A parabolic quantum dot with Dresselhaus coupling in a magnetic field

An electron in the continuum plane has H = ½π² + 4.5r² + 1.25(σ_xπ_x − σ_yπ_y) + σ_z, with π = p + 1.25(−y, x) for a field B = 2.5, Pauli matrices σ and ħ = m = e = 1. Enclose E, the lowest level with J = L_z − σ_z/2 = 3/2.

Bounds, including intermediate ones, are rounded outwards (lower ones down, upper ones up). Relative gaps and percentages come from the printed numbers.

The Fock–Darwin frequencies are Ω = √(9 + 1.5625) = 3.25 and Ω ± B/2 = 4.5 and 2. With n₊ and n₋ circular quanta, L_z = n₊ − n₋ and the energy is 3.25 + 4.5n₊ + 2n₋ + σ_z. The coupling raises n₊ while turning ↓ to ↑, with the squared element (1.25·4.5)²(n₊ + 1)/3.25 = (2025/208)(n₊ + 1), and raises n₋ while turning ↑ to ↓, with (25/13)(n₋ + 1). The sector is a chain with energies aᵢ and bonds bᵢ from i to i + 1:
i | n₊, n₋, spin | aᵢ | bᵢ²
0 | 1, 0, ↓ | 6.75 | 2025/104
1 | 2, 0, ↑ | 13.25 | 25/13
2 | 2, 1, ↓ | 13.25 | 6075/208
3 | 3, 1, ↑ | 19.75 | 50/13
4 | 3, 2, ↓ | 19.75 | 2025/52
5 | 4, 2, ↑ | 26.25 | 75/13
6 | 4, 3, ↓ | 26.25 | 10125/208
7 | 5, 3, ↑ | 32.75 | 100/13

Read as a gauge field, the coupling costs 1.5625, and the diamagnetic inequality gives H ≥ 3 − 1.5625 − 1 = 0.4375. Completing a square on each mode instead leaves 3.25 − 1 − 225/104 for ↓ and 3.25 + 1 − 25/26 for ↑, so H ≥ 9/104.

Cutting the chain gives upper bounds. For lower bounds, Cauchy–Schwarz trades each bond b of the tail for shifts −w and −b²/w of its two sites. If the tail then stays above ε, there are at most as many levels below ε as negative pivots dᵢ = aᵢ − ε − bᵢ²/dᵢ₊₁.

Keep 3 sites, with w alternating between 2 and 0.3 from b₂ on. Site 3 becomes 19.75 − 0.3 − (6075/208)/2 ≥ 4.846, and site 4 becomes 19.75 − 2 − (50/13)/0.3 ≥ 4.929. Every two sites these rise by 1.6 and 0.090. At ε = 4.460:
  d₂ = 8.79 − 2 ≈ 6.79
  d₁ = 8.79 − (25/13)/6.79 ≈ 8.5068
  d₀ = 2.29 − (2025/104)/8.5068 ≈ 0.0011
With no negative pivots, E ≥ 4.460. The plain cut at ε = 4.475 has
  d₂ = 8.775
  d₁ = 8.775 − (25/13)/8.775 ≈ 8.55585
  d₀ = 2.275 − (2025/104)/8.55585 ≈ −0.00077
With one negative pivot, E ≤ 4.475.

Keep 6 sites, with w alternating between 0.3 and 1.8 from b₅ on. Site 6 becomes 26.25 − 1.8 − (75/13)/0.3 ≥ 5.21923076, and site 7 becomes 32.75 − 0.3 − (10125/208)/1.8 ≥ 5.40673076. Every two sites these rise by 0.090 and 1.1. At ε = 4.46132398:
  d₅ = 21.78867602 − 0.3 ≈ 21.4887
  d₄ = 15.28867602 − (2025/52)/21.4887 ≈ 13.47645
  d₃ = 15.28867602 − (50/13)/13.47645 ≈ 15.0032779
  d₂ = 8.78867602 − (6075/208)/15.0032779 ≈ 6.84198604
  d₁ = 8.78867602 − (25/13)/6.84198604 ≈ 8.5076060336
  d₀ = 2.28867602 − (2025/104)/8.5076060336 ≈ 0.0000000083
With no negative pivots, E ≥ 4.46132398. The plain cut at ε = 4.46132458 has
  d₅ = 21.78867542
  d₄ = 15.28867542 − (2025/52)/21.7886754 ≈ 13.5014026
  d₃ = 15.28867542 − (50/13)/13.5014026 ≈ 15.003804732
  d₂ = 8.78867542 − (6075/208)/15.003804732 ≈ 6.842053794
  d₁ = 8.78867542 − (25/13)/6.842053794 ≈ 8.5076082169
  d₀ = 2.28867542 − (2025/104)/8.5076082169 ≈ −0.0000000044
With one negative pivot, E ≤ 4.46132458.

In exact arithmetic, with gaps relative to the oscillator energy 3.25:
sites | first w | lower | upper | relative gap | seconds
1 | 2.3 | 4.4 | 6.8 | 0.74 | 0.04
2 | 0.3 | 4.457 | 4.520 | 0.019 | 0.04
3 | 2 | 4.460 | 4.475 | 0.0046 | 0.04
4 | 0.3 | 4.46130 | 4.46164 | 1.0e-4 | 0.03
5 | 1.9 | 4.461321 | 4.461362 | 1.3e-5 | 0.04
6 | 0.3 | 4.46132398 | 4.46132458 | 1.8e-7 | 0.04
8 | 0.3 | 4.46132401093 | 4.46132401147 | 1.7e-10 | 0.04

The eigenstate's weights on sites 0 to 5 are about 0.7803, 0.2099, 0.0086, 0.0011, 2.4e-5 and 2.0e-6 (uncertified). They give ⟨σ_z⟩ ≈ −0.578. Second-order perturbation theory from site 0 gives 6.75 − (2025/104)/6.5 ≈ 3.754, which is below the best lower bound by 22% of 3.25.

The lowest level at six values of J:
J | without the coupling | lower | upper
3/2 | 6.75 | 4.46132 | 4.46133
1/2 | 2.25 | 0.95162 | 0.95163
−1/2 | 4.25 | 2.13622 | 2.13623
−3/2 | 6.25 | 3.62454 | 3.62455
−5/2 | 8.25 | 5.21651 | 5.21652
−7/2 | 10.25 | 6.86647 | 6.86648
Of these, J = 1/2 is the lowest. Any other J has n₊ ≥ 2 or n₋ ≥ 4, so its quanta carry at least 8. Completing squares with a share 0.5 of that energy absorbs the coupling, and leaves at least 3.25 + 0.5·8 + min(−1 − (225/104)/0.5, 1 − (25/26)/0.5) ≥ 1.923, so J = 1/2 is the ground state.